The saturation field of the ionic Hubbard model on a two-dimensional net with triangles, four-rings and four sites per cell

Spin-½ electrons move on an infinite two-dimensional lattice with sites A, B, C and D in each cell. Each cell's bonds, with the far end's cell offset in brackets, are of four types:
  α: A–D, D–C(0,1)
  β: B–C, A–B(1,0)
  γ: B–D, D–B(1,1)
  δ: C–D, D–A(0,1)
Coordination numbers are 3 for A and C, 4 for B, and 6 for D.

  H = −Σ_bonds t T_ij + Σ_sites [U d_i + ε n_i],

with T_ij = Σ_σ (c†_iσ c_jσ + h.c.), n_i = n_i↑ + n_i↓ and d_i = n_i↑ n_i↓. Here t = 1 and U = 3; ε = −3 on A and C; ε = 3 on B and D. There is n = 1 electron per site. A field adds −ω times the total Sᶻ. What is the least ω = ω_c at which the state with all spins up is a ground state?

Bounds are rounded outwards (lower ones down, upper ones up), and Lanczos's values of Δ up; a tiny safety margin can shift even round values. Percentages come from the printed bounds.

A lower bound on ω_c. The polarized state cannot hop, and is an eigenstate of H with energy 0 per site. If one flipped spin changes H by Δ, a dilute gas of them wins for ω < −Δ. Apply −S⁻_A − 2 S⁻_B − S⁻_C + 4 S⁻_D, summed over the cells R with phase exp(ik·R) at k = (0, 0). Lanczos's recursion from this state has the diagonal elements 0, 3, 10307/3441, ≈2.9833, ≈3.0901 and squared couplings 174/11, 13764/319, ≈22.350, ≈15.767. Numbers marked ≈ are rounded from exact fractions, which the later steps use. Two vectors give Δ = 1.5 − √(2.25 + 174/11) ≤ −2.7506, and further ones −5.2481, −6.0986 and −6.2996.
A larger basis has every configuration, up to translation, that H reaches in a few steps from a flip within one site. With 118 of them, the lowest Δ is about −6.457 at k = (0, 0), −6.273 at (0, π/2), −6.021 at (0, π), −6.416 at (2π/3, −2π/3), −6.187 at (π, 0), −6.337 at (π, π/2) and −6.405 at (π, π). At k = (0, 0) the proved bounds are:
steps | configurations | ω_c is at least
1 | 20 | 5.0855
2 | 58 | 6.1466
3 | 118 | 6.4569
4 | 200 | 6.6117
6 | 422 | 6.7378
9 | 892 | 6.8021
The flip can also fall apart. A hole at k = (0, 0) changes H by at most −5.1664, and a distant down electron at k = (0, 0) by at most −1.6860, so ω_c ≥ 6.8524, which is better.

An upper bound. Spread the terms of one cell of H − ωSᶻ − μ Σ n_i over equivalent places in a cluster operator h, or in several (I, II, …). The whole is then a positive sum of symmetric copies of these, so if all spins up is lowest in each, it is an exact ground state. The table has the least ω for which this was proved, with each type of term's total shared equally and with the shares optimized. In equal sharing, each of several clusters counts once for every symmetric copy that it has per cell. The equivalent sites are A ~ C. Sites are named by position, so B10 is site B of cell (1,0).
row | sites | bonds | equal weights | optimized | excess over 6.8524 | seconds
(a) | A00 B10; C00 D00; A00 D00; B00 D00 | 1β; 1δ; 1α; 1γ | 10.096 | 8.431 | 23% | 0.2
(b) | B00 C00 D00; A00 C00 D00 | 1β 1γ 1δ; 1α 1δ | 8.161 | 7.404 | 8.0% | 0.2
(c) | B00 C00 D00; A00 D00 B10 | 1β 1γ 1δ; 1α 1β | 9.997 | 7.405 | 8.1% | 0.2
(d) | A00 B00 C00 D00 | 1α 1β 1γ 1δ | 7.536 | 7.376 | 7.6% | 0.1
(e) | D00 A01 D01 B11 | 1α 1β 1γ 1δ | 7.997 | 7.351 | 7.3% | 0.1
(f) | D00 A01 B01 C01 D01 | 2α 1β 1γ 2δ | 8.216 | 7.268 | 6.1% | 0.3
(g) | A01 D10 B11 C11 D11 | 1α 2β 1γ 1δ | 9.126 | 7.343 | 7.2% | 0.4
(h) | D00 A01 B01 C01 D01 B11 | 2α 2β 2γ 2δ | 7.235 | 7.235 | 5.6% | 0.4
(i) | D00 A01 D01 B11 C11 D11 | 1α 2β 2γ 2δ | 7.963 | 7.205 | 5.1% | 0.9
(j) | B00 C00 D00 A01 B01 C01 D01 | 2α 2β 2γ 3δ | 7.485 | 7.186 | 4.9% | 4
(k) | D00 A01 D01 D10 B11 C11 D11 | 2α 2β 2γ 2δ | 7.840 | 7.185 | 4.9% | 2

Row (b), with sites numbered from 1 as listed, has bonds β 12, γ 13, δ 23 in I and α 13, δ 23 in II. At ω = 7.41 and μ = 1.507, take
  h on I = −2 T_12 − 2 T_13 − 1.871 T_23 + 0.847 d_2 + 3 d_1 + 2.991 d_3 − 0.427 n_2 + 1.493 n_1 + 0.435 n_3 − 4.313 Sᶻ_2 − 7.41 Sᶻ_1 − 4.505 Sᶻ_3.
  h on II = −2 T_13 − 0.129 T_23 + 4.76 d_1 + 0.393 d_2 + 0.009 d_3 − 7.99 n_1 − 0.597 n_2 + 1.058 n_3 − 9.945 Sᶻ_1 − 0.562 Sᶻ_2 − 2.905 Sᶻ_3.
All spins up has −6.613 and −14.235. With Sᶻ lower by ½, 1, 3/2, … the lowest levels exceed that by about 0.002, 0.005, 0.007, 4.64, 9.71, 16.23 on I; 0.002, 0.004, 0.12, 0.63, 4.73, 13.41 on II. So ω_c ≤ 7.41. The table's 7.404 has a separate certificate, not shown, with less rounded coefficients.

Row (d) has bonds α 14, β 23, γ 24, δ 34. At ω = 7.38 and μ = 1.584, take
  h = −2 T_14 − 2 T_23 − 2 T_24 − 2 T_34 + 3.831 d_1 + 2.169 d_3 + 3 d_2 + 3 d_4 − 7.349 n_1 − 1.819 n_3 + 1.416 n_2 + 1.416 n_4 − 10.256 Sᶻ_1 − 4.504 Sᶻ_3 − 7.38 Sᶻ_2 − 7.38 Sᶻ_4.
All spins up has −21.096. The levels exceed that by about 0.10, 0.005, 0.55, 1.81, 7.55, 12.81, 20.41, 29.52. So ω_c ≤ 7.38. The table's 7.376 has a separate certificate.

Row (h) has bonds α 14 25, β 26 34, γ 16 35, δ 12 45. At ω = 7.24 and μ = 1.823, take
  h = −2(T_14 + T_25)/2 − 2(T_26 + T_34)/2 − 2(T_16 + T_35)/2 − 2(T_12 + T_45)/2 + 6(d_2 + d_4)/2 + 3(d_3 + d_6)/2 + 3(d_1 + d_5)/2 − 9.646(n_2 + n_4)/2 + 1.177(n_3 + n_6)/2 + 1.177(n_1 + n_5)/2 − 14.48(Sᶻ_2 + Sᶻ_4)/2 − 7.24(Sᶻ_3 + Sᶻ_6)/2 − 7.24(Sᶻ_1 + Sᶻ_5)/2.
All spins up has −21.772. The levels exceed that by about 0.09, 0.004, 0.005, 1.10, 2.24, 4.06, 6.12, 9.19, 12.91, 17.03, 22.65, 28.96. So ω_c ≤ 7.24. The table's 7.235 has a separate certificate.

Row (i) has bonds α 23, β 24 45, γ 14 46, δ 12 56. At ω = 7.21 and μ = 1.631, take
  h = −2 T_23 − 1.221 T_24 − 0.779 T_45 − 1.115 T_14 − 0.885 T_46 − 1.308 T_12 − 0.692 T_56 + 5.614 d_2 + 0.386 d_5 + 3 d_4 + 1.532 d_1 + 0.611 d_3 + 0.857 d_6 − 9.002 n_2 − 0.26 n_5 + 1.369 n_4 + 0.292 n_1 + 0.93 n_3 + 0.147 n_6 − 12.95 Sᶻ_2 − 1.47 Sᶻ_5 − 7.21 Sᶻ_4 − 2.7 Sᶻ_1 − 2.719 Sᶻ_3 − 1.791 Sᶻ_6.
All spins up has −20.944. The levels exceed that by about 0.001, 0.003, 0.004, 0.13, 0.35, 1.34, 2.92, 4.78, 7.65, 12.27, 18.28, 28.84. So ω_c ≤ 7.21. The table's 7.205 has a separate certificate.

Row (k) is best, and equal weights reach only 7.235. Result: 6.8524 ≤ ω_c ≤ 7.185. So no larger complex can lie more than 0.3326 per flip below the best of the trial states. The upper bound comes from row (k), by a separate certificate that is not shown.